Temple's bound for an excited level of H₈⁷⁺ as a piece of the square lattice

Nuclei 1–8, each of charge 1, are fixed in the xy plane at (0,0), (1,0), (1,1), (1,2), (2,1), (2,2), (3,2) and (3,3). An electron in ℝ³, at distances r₁, …, r₈ from them, has H = −½Δ − 1/r₁ − … − 1/r₈ in atomic units. We enclose the lowest level E that transforms like x+y under C₂v, about the centroid, from a trial function's mean ⟨H⟩ and variance σ².

Bounds are rounded outwards (lower ones down, upper ones up), and gaps come from the printed numbers. Each basis's ⟨H⟩ and Eckart's numerator are rounded up, and ρ and Eckart's denominator down.

The point group C₂v makes the sites within {1,8}, {2,7} and {3,6} equivalent. The distances, which the sums use unrounded, are
site | to 1 | to 2 | to 3 | to 4 | to 5 | to 6 | to 7 | to 8 | others' charge/distance, summed
1 | 0 | 1 | 1.41 | 2.24 | 2.24 | 2.83 | 3.61 | 4.24 | 3.47
2 | 1 | 0 | 1 | 2 | 1.41 | 2.24 | 2.83 | 3.61 | 4.29
3 | 1.41 | 1 | 0 | 1 | 1 | 1.41 | 2.24 | 2.83 | 5.21
4 | 2.24 | 2 | 1 | 0 | 1.41 | 1 | 2 | 2.24 | 4.60
5 | 2.24 | 1.41 | 1 | 1.41 | 0 | 1 | 1.41 | 2.24 | 5.02

All trial functions below have E's symmetry. If ρ is at most the next level of that symmetry, then ⟨(H−E)(H−ρ)⟩ ≥ 0, so E ≥ ⟨H⟩ − σ²/(ρ − ⟨H⟩) once ⟨H⟩ < ρ. Birman–Schwinger with N Sturmian shells on each of the 8 sites and a bounded tail certifies these floors under the first three such levels:
N | lowest | second | third | time
2 | −6.33 | −5.58 | −5.30 | 20 ms
4 | −4.95 | −3.53 | −3.30 | 20 ms
6 | −4.77 | −3.17 | −3.03 | 70 ms
8 | −4.74 | −3.10 | −2.98 | 0.2 s
12 | −4.723 | −3.072 | −2.956 | 2.4 s
So take ρ = −3.08.

As a first trial function u, add up
−e^(−0.4rᵢ²) + 3e^(−2rᵢ²) + e^(−12rᵢ²) for i = 1, and its negative for i = 8;
e^(−0.4rᵢ²) + 7e^(−2rᵢ²) + 2e^(−12rᵢ²) for i = 2, and its negative for i = 7;
6e^(−0.4rᵢ²) + 10e^(−2rᵢ²) + 2e^(−12rᵢ²) for i = 3, and its negative for i = 6.
With T = −½Δ and V = T − H, normalized u has ⟨T⟩ = 1.73, ⟨V⟩ = 6.40, ‖Tu‖² = 6.151, 2⟨Tu,Vu⟩ = 28.313 and ⟨V²⟩ = 44.919. So ⟨H⟩ is in [−4.68, −4.67] and σ² = ‖Hu‖² − ⟨H⟩² ≈ 6.151 − 28.313 + 44.919 − 21.814, from unrounded integrals, is at most 0.944, which gives E ≥ −4.68 − 0.944/1.59 ≥ −5.28.

Now give each site Gaussians with exponents 0.04×2.5ʲ, j = 0–32 for s, 0–16 for p, 0–7 for d and 2–5 for f, and keep their combinations of that symmetry; the interval integrals take 34 s. Temple uses the Ritz vector, and Lehmann's bound is Temple's maximized over the basis, which grows in j or in angular momentum, whichever gives the smaller σ². The split is the percentage of σ² within 0.06 of a site, from 0.06 to 0.6, and beyond 0.6 (uncertified).
basis | size | ⟨H⟩ | σ² ≤ | split | Temple | Lehmann | its gap/(−E)
s, j≤4 | 15 | −4.669 | 1.32 | 39/52/9 | −5.50 | −5.38 | 15%
s, j≤7 | 24 | −4.700 | 0.595 | 70/22/8 | −5.07 | −5.02 | 6.8%
s, j≤11 | 36 | −4.701 | 0.210 | 40/37/23 | −4.84 | −4.82 | 2.5%
sp, j≤11 | 132 | −4.7191 | 0.0867 | 93/5/2 | −4.772 | −4.770 | 1.1%
sp, j≤16 | 187 | −4.71919 | 0.0144 | 61/27/12 | −4.7280 | −4.7270 | 0.17%
sp, j≤21 | 202 | −4.71919 | 0.00670 | 17/58/25 | −4.7233 | −4.7225 | 0.070%
spd, j≤21 | 290 | −4.719439 | 0.00108 | 80/12/8 | −4.72010 | −4.72007 | 0.013%
spd, j≤26 | 305 | −4.719439 | 0.000316 | 31/40/29 | −4.71964 | −4.71961 | 0.0036%
spdf, j≤26 | 369 | −4.7194459 | 0.000128 | 73/16/11 | −4.719524 | −4.719515 | 0.0015%
spdf, j≤32 | 387 | −4.7194459 | 4.66×10⁻⁵ | 25/45/30 | −4.719475 | −4.719466 | 0.00043%
In the last row Temple's bound is 4.66×10⁻⁵/1.64 ≈ 2.8×10⁻⁵ under ⟨H⟩, and beats the Sturmian floor −4.723.

Raising the top exponent from 954 to 93132 divides σ² by 6.0 and lifts Temple's bound by 0.044, while the unrounded ⟨H⟩ moves by 3×10⁻⁶. A missing cusp costs variance in proportion to (charge × ψ)² at the site. The best ψ has |ψ| = 0.28 at {1,8}, |ψ| = 0.52 at {2,7}, |ψ| = 0.61 at {3,6}, |ψ| < 0.0001 at {4} and |ψ| < 0.0001 at {5}, which, counting every site, predicts shares of 11%, 37%, 52%, <1% and <1% (rounded to total 100%); within 0.06 of the sites, the row sp, j≤11 has 11%, 38%, 51%, <1% and <1% (rounded to total 100%).

Leaving out some of the 387 functions moves the two unrounded bounds as follows:
left out | ⟨H⟩ rises by | Lehmann falls by
j>11 | 3.2×10⁻⁶ | 0.048
exponents up to 0.1 | 2.3×10⁻⁷ | 7.7×10⁻⁷
p | 0.00054 | 0.0089
d | 9.8×10⁻⁵ | 0.0013
f | 6.6×10⁻⁶ | 9.0×10⁻⁵
those on {1,8} | 0.0034 | 0.0099
those on {2,7} | 0.0099 | 0.032
those on {3,6} | 0.015 | 0.020
those on {4} | 3.6×10⁻⁵ | 0.00070
those on {5} | 0.00012 | 0.0023

The second level's floor from N = 2, −5.58, is under E itself and can't serve as ρ. With ρ = −3.53 from N = 4, Temple's last gap would be 3.9×10⁻⁵ in place of 2.8×10⁻⁵. Lehmann's method with two levels under ρ = −2.96 gives E ≥ −4.719469, no gain. Its floor for the second level of this symmetry, with the second Ritz value, puts that level in [−3.06646, −3.06616], which is [1.65298, 1.65331] above E. By Eckart's inequality, at most (⟨H⟩ − E)/(ρ − E) ≤ 2.1×10⁻⁵/1.63 ≤ 1.3×10⁻⁵ of the last Ritz vector's squared norm lies outside the true state. Altogether −4.719466 ≤ E ≤ −4.7194459.